A moment bootstrap for the spinless t–V model on the decorated honeycomb lattice at n = 1/2

Spinless fermions move on an infinite two-dimensional lattice with sites A, B, C, D and E in each cell. Each cell's bonds, with the far end's cell offset in brackets, are A–C, B–C, B–D, B–E, D–A(1,0), E–A(0,1). Coordination numbers are 3 for A and B, and 2 for C, D and E.

  H = Σ_bonds [−t T_ij + V q_i q_j],

with T_ij = c†_i c_j + h.c. and q_i = n_i − ½. Here t = 1 and V = 6. There are n = 1/2 fermions per site, or 5/2 per cell, and e is the ground-state energy per site. Which families of operators raise the lower bound on e most?

Bounds on e are rounded outwards (lower ones down, upper ones up), and a tiny safety margin can shift even round values. Gaps and percentages come from the rounded bounds.

For any operators O_a, the matrix ⟨O_a† O_b⟩ is positive semidefinite. The expectation values (moments) of a ground state averaged over the symmetries of H, particle–hole included, obey this. So the least energy of all symmetric moments that do, and that have the given density, is a lower bound, which a sum of squares certifies. Sites are named by position, so B10 is site B of cell (1,0). The equations of motion
  [c(A11), H] = −[c(D01) + c(E10) + c(C11)] + 6 [q(D01) + q(E10) + q(C11)] c(A11),
  [c(C00), H] = −[c(A00) + c(B00)] + 6 [q(A00) + q(B00)] c(C00)
suggest which O to try.

Positive density matrices on single bonds, kept throughout, give e ≥ −3.00001. At that optimum the amplitudes g = ⟨c†_i c_j⟩ around site A have Σg² = 3 × 0.500² ≈ 0.750, above Pauli's limit ⟨n⟩(1 − ⟨n⟩) = 0.500 × 0.500 ≈ 0.250. Operators are taken from windows: those of radius 0 to 7, counted in bonds, around the sites B00 C00 D00 hold 3, 6, 11, 17, 27, 38, 51 and 64 sites. Taking as O every c_i and c†_i in the largest window gives −2.45495. With windows of radius 0, 1, 2, 3, 5 and 7 this bound is −2.64853, −2.49283, −2.46134, −2.45819, −2.45571 and −2.45495.

Upper bounds come from trial states. Uncorrelated sites, filled at random, have energy 0. A Hartree–Fock state in a tripled cell (densities that differ by up to 0.94 on equivalent sites) gives e ≤ −1.57551. Separate strips holding 17/18 of the bonds, in matrix-product states of bond dimension 120, give e ≤ −1.58631. Large domains of trial states with densities 2/5 and 3/5 give e ≤ −1.92918. A gap is the distance from a lower bound to −1.92918, relative to the energy 1.92918 gained over the uncorrelated sites.

Each round now tries every remaining family and keeps the best. One-site operators fill the window of radius 7, and the others that of radius 6, which has 53 bonds. Here a pair i, j is a bond; a triple i, j, k is any three connected sites; l is two bonds from i. Adjoints are included. The 7-site ρ is the density matrix of the sites B01 C01 D01 E01 E10 A11 C11. A ground state also has ⟨[H, O]⟩ = 0, which is tried for number-conserving O of low degree whose equation needs no new moments. Each entry is the rise of the rounded lower bound, in percent of the distance 0.52577 from −2.45495 to the upper bound, and 0 stands for anything under 0.05.
family | new moments at first | round 1 | round 2
{n_i, c†_i c_j} | 192 | 91.6 | 0.2
c_i c_j | 63 | 0 | 0
q_i c_j | 199 | 96.8 | 0.1
c_i c_j c_k | 46 | 0 | 0
c_i c_l | 125 | 0 | 0
7-site ρ | 246 | 99.1 | kept
⟨[H, O]⟩ = 0 | 0 | no equations | 0.4
Most of what q_i c_j offered in round 1 is also supplied by 7-site ρ. Most of what {n_i, c†_i c_j} offered in round 1 is also supplied by 7-site ρ.

In the ladder each row adds to those above it. The last columns are some uncertified means at one optimum. Sums and limits use their unrounded values.
added | moments | largest matrix | seconds for this solve alone | lower bound | gap | T_ij | q_i q_j | Σg² | Pauli's limit
bonds only | 2 | 2 | <0.1 | −3.00001 | 56% | 1.000 | −0.250 | 0.750 | 0.250
c_i | 27 | 64 | <0.1 | −2.45495 | 27% | 0.546 | −0.250 | 0.223 | 0.250
7-site ρ | 273 | 64 | 0.2 | −1.93408 | 0.25% | 0.223 | −0.231 | 0.037 | 0.250
⟨[H, O]⟩ = 0 | 273 | 64 | 0.1 | −1.93202 | 0.15% | 0.215 | −0.233 | 0.035 | 0.250
all the others at once | 852 | 171 | 2 | −1.93185 | 0.14% | 0.215 | −0.232 | 0.035 | 0.250

From the bound −1.93202 after round 2, leaving out 7-site ρ costs 0.52293; ⟨[H, O]⟩ = 0 costs 0.00206; c_i costs next to nothing.

Result: −1.93185 ≤ e ≤ −1.92918, a gap of 0.14%. The best single-domain mean-field energy found, −1.57551, is too high by 0.35367 to 0.35634.